Quantum bond vibrations in a C₁₂H₁₀ skeleton with one five-membered ring and one six-membered ring

In a Su–Schrieffer–Heeger model without Coulomb terms, 12 π electrons in all, each of spin ½, move on 12 carbon atoms, bonded along 1–2–3–4–5–6–7–8–9–5, 4–12–11–10–6. The one-electron matrix h has −t on each of the 13 bonds, and each t is the coordinate of its own untruncated oscillator, with the potential (t − 1)²/κ and the quantum ω. In units of an unstrained bond's hopping, κ = 0.4 and ω = 0.1. Enclose the ground energy E, counted from the free oscillators' zero-point energy.

Bounds are rounded outwards (lower ones down, upper ones up), and both terms of a bond's energy are rounded so as to lower it. The tables' gaps come from the printed numbers.

At t = 1, det(x + h) = x¹² − 13x¹⁰ + 61x⁸ − 2x⁷ − 130x⁶ + 12x⁵ + 126x⁴ − 22x³ − 45x² + 12x + 1. The occupied Hückel levels are −2.386, −1.743, −1.463, −1.123, −0.733, −0.405, which before rounding give −15.705. A Lewis structure that doubles 1–2, 3–4, 5–9, 6–10, 7–8, 11–12, at t = 1.4, gives E ≤ −6·2.4 = −14.4.

At any geometry the electrons' energy is at least −tr|X|, with X = h − μ, and tr|X| ≤ tr(A + XA⁻¹X)/2 for every matrix A > 0. That is quadratic in the t's, so H lies above a set of softened harmonic oscillators. For μ = 0 and a diagonal A, each atom adds −A/2. A bond gains −ct², with c the mean of 1/A on its two atoms, and its ground energy is −c/(1 − κc) + (ω/2)(√(1 − κc) − 1).
A = 1.9, as in McClelland's bound, gives E ≥ −12·0.95 − 13(0.6667 + 0.0056) = −20.1399. Better, take A = 1.4 on the one atom with one bond, 1.8 on the eight atoms with two bonds and 2.2 on the three atoms with three bonds:
one bond of type 1–2: c = 40/63, 1 − κc = 47/63, energy −0.8511 − 0.0069
five bonds of type 2–2: c = 5/9, 1 − κc = 7/9, energy −0.7143 − 0.006
five bonds of type 2–3: c = 50/99, 1 − κc = 79/99, energy −0.633 − 0.0054
two bonds of type 3–3: c = 5/11, 1 − κc = 9/11, energy −0.5556 − 0.0048
So E ≥ −(1·1.4 + 8·1.8 + 3·2.2)/2 − 1·0.858 − 5·0.7203 − 5·0.6384 − 2·0.5604 = −19.9723.

From above, relaxing the bonds to t = 1 + κp, with p the bond order, moves the levels to −2.92, −2.17, −1.85, −1.42, −0.91, −0.53, at an elastic cost of 1.961. From the unrounded levels, that determinant gives E ≤ −17.655, and mixing in states with one phonon and one electron–hole pair gives E ≤ −17.685 (20 ms). The unrounded levels' HOMO–LUMO gap goes from 0.473 to 0.641. The tables give upper minus lower bound relative to the upper bound's gain over Hückel, here 1.980. The choice A = |X|, with μ at the Fermi level, makes the inequality exact at one geometry. At the relaxed one its diagonal is 1.16, 1.75, 1.47, 1.95, 1.87, 1.92, 1.51, 1.63, 1.52, 1.58, 1.67, 1.58. The first two rows are worked above, and each later bound is a separate certificate with a full matrix A.
A | E ≥ | gap
a number | −20.1399 | 124%
by number of bonds | −19.9723 | 116%
|X| with every t ≈ 1.24 | −17.858 | 8.7%
|X| at the relaxed geometry | −17.806 | 6.1%
optimized (20 ms) | −17.800 | 5.8%

At the relaxed geometry the comparison potential touches the true one and is convex, so for classical nuclei that geometry is the global minimum (to 10⁻⁶ in energy). The optimized A leaves frequencies of 0.63, 0.66, 0.69, 0.71, 0.74, 0.76, 0.82, 0.83, 0.85, 0.87, 0.87, 0.89, 0.90 times ω. Against the determinant it loses 0.145, 3.3% of that in the potential's minimum and 96.7% in zero-point energy, while the phonon admixture gains 0.030. Uncertified:
bonds | Hückel p | relaxed t | mean t in the lower bound
1–2 | 0.81 | 1.34 | 1.33
2–3 | 0.56 | 1.21 | 1.21
3–4 | 0.60 | 1.26 | 1.25
4–5 | 0.45 | 1.17 | 1.18
4–12 | 0.55 | 1.21 | 1.21
5–6 | 0.48 | 1.19 | 1.19
5–9 | 0.63 | 1.26 | 1.25
6–7 | 0.52 | 1.20 | 1.20
6–10 | 0.60 | 1.25 | 1.25
7–8 | 0.70 | 1.29 | 1.29
8–9 | 0.61 | 1.23 | 1.24
10–11 | 0.64 | 1.24 | 1.25
11–12 | 0.69 | 1.29 | 1.28

one change | range of relaxed t | E ≥, relaxed A | E ≥, optimized A | E ≤ | gap
ω = 0.03 | as above | −17.701 | −17.701 | −17.665 | 1.8%
ω = 0.3 | as above | −18.105 | −18.064 | −17.736 | 16%
ω = 0.5 | as above | −18.405 | −18.307 | −17.778 | 26%
ω = 1 | as above | −19.153 | −18.861 | −17.860 | 46%
κ = 0.1 | 1.04 to 1.08 | −16.232 | −16.231 | −16.199 | 6.5%
κ = 0.2 | 1.09 to 1.17 | −16.757 | −16.755 | −16.694 | 6.2%
κ = 0.3 | 1.13 to 1.25 | −17.282 | −17.278 | −17.189 | 6.0%
κ = 1.2 | 1.44 to 2.10 | unstable | −21.998 | −21.714 | 4.7%
κ = 1.5 | 1.50 to 2.40 | unstable | −23.607 | −23.280 | 4.3%